Frustrating spins 1 on a square pyramid

All 5 sites have spin s = 1. H = Σ J Sᵢ·Sⱼ over 8 bonds:
J = 2 on 2–5, 4–5
J = 1 on 1–5, 3–5
J = x on 1–2, 1–4, 2–3, 3–4
As x rises from 0, bound the first point x* at which the ground state's total spin changes.

Bounds are rounded outwards (lower ones down, upper ones up), and the intercepts and slopes of the states' lines are rounded up. Percentages come from the printed bounds.

Write H = A + xB. For x ≤ 0, Lieb–Mattis applies to the sublattices {1,2,3,4} and {5}, of spins 4×1 = 4 and 1, so S = 3. Let E be the lowest energy with S = 3, and F that of the other 5 sectors. Certified diagonalization (<0.1 s) gives, at x = 0:
S | multiplets | energy ≥ | slope ⟨B⟩ ≤
0 | 6 | −5.001 | −2.999
1 | 15 | −6.001 | 0.001
2 | 15 | −6.796 | 1.920
3 | 10 | −7.663 | 3.891
4 | 4 | −1.702 | 3.875
5 | 1 | 5.999 | 4.001

Split B into solvable pieces, with S(…) summing spins:
  S(1,3)·S(2,4) ≥ −2×(2 + 1) = −6
So B ≥ −6. By Weyl, F ≥ −6.796 − 6x while E's state at x = 0 gives E ≤ −7.662 + 3.891x, so x* ≥ 0.866/9.891 ≥ 0.0875.

E and F are concave, so they lie above their chords and below their states' lines ⟨A⟩ + x⟨B⟩. The spin holds while one of E's lines is under F's chords, and has changed once one of F's lines is under E's chords. A coarse scan first finds the spin changed at x = 0.5, so start there.
x = 0.5: E ≥ −5.746 with line −7.619 + 3.748x, and F ≥ −6.921 (S = 1) with line −5.002 − 3.836x.
  −7.662 + 3.891x minus F's chord is −0.866 at 0 and 1.2045 at 0.5, so x* ≥ 0.5×0.866/2.0705 ≥ 0.20.
  −5.002 − 3.836x minus E's chord is 2.661 at 0 and −1.174 at 0.5, so x* ≤ 0.5×2.661/3.835 ≤ 0.35.
x = 0.3: E ≥ −6.504 with line −7.651 + 3.827x, and F ≥ −6.45 (S = 2) with line −6.336 − 0.375x.
  [0, 0.3] is safe: at worst, at 0.3, −6.502 < −6.450.
  −7.651 + 3.827x minus F's chord is −0.0529 at 0.3 and 1.1835 at 0.5, so x* ≥ 0.3 + 0.2×0.0529/1.2364 ≥ 0.3085.
  −6.336 − 0.375x minus E's chord is 0.0555 at 0.3 and −0.7775 at 0.5, so x* ≤ 0.3 + 0.2×0.0555/0.833 ≤ 0.3134.
x = 0.315: E ≥ −6.4462 with line −7.6501 + 3.8221x, and F ≥ −6.4551 (S = 2) with line −6.3338 − 0.3846x.
  −7.6501 + 3.8221x minus F's chord is −0.05347 at 0.3 and 0.0089615 at 0.315, so x* ≥ 0.3 + 0.015×0.05347/0.0624315 ≥ 0.3128.
  −6.3338 − 0.3846x minus E's chord is 0.05482 at 0.3 and −0.008749 at 0.315, so x* ≤ 0.3 + 0.015×0.05482/0.063569 ≤ 0.3130.

So 0.3128 ≤ x* ≤ 0.3130. The width is 0.064% of the lower end, and Weyl's bound reached 28% of that end. To first order in x, S = 0 would cross at (−5.001 + 7.663)/(3.891 + 2.999) ≈ 0.386. Classical spins start to cant near 0.333. Further diagonalization finds a ground state with S = 2 at x = 0.314; S = 1 at x = 0.5, 1, 1.5, 2, 3, 5 and 10.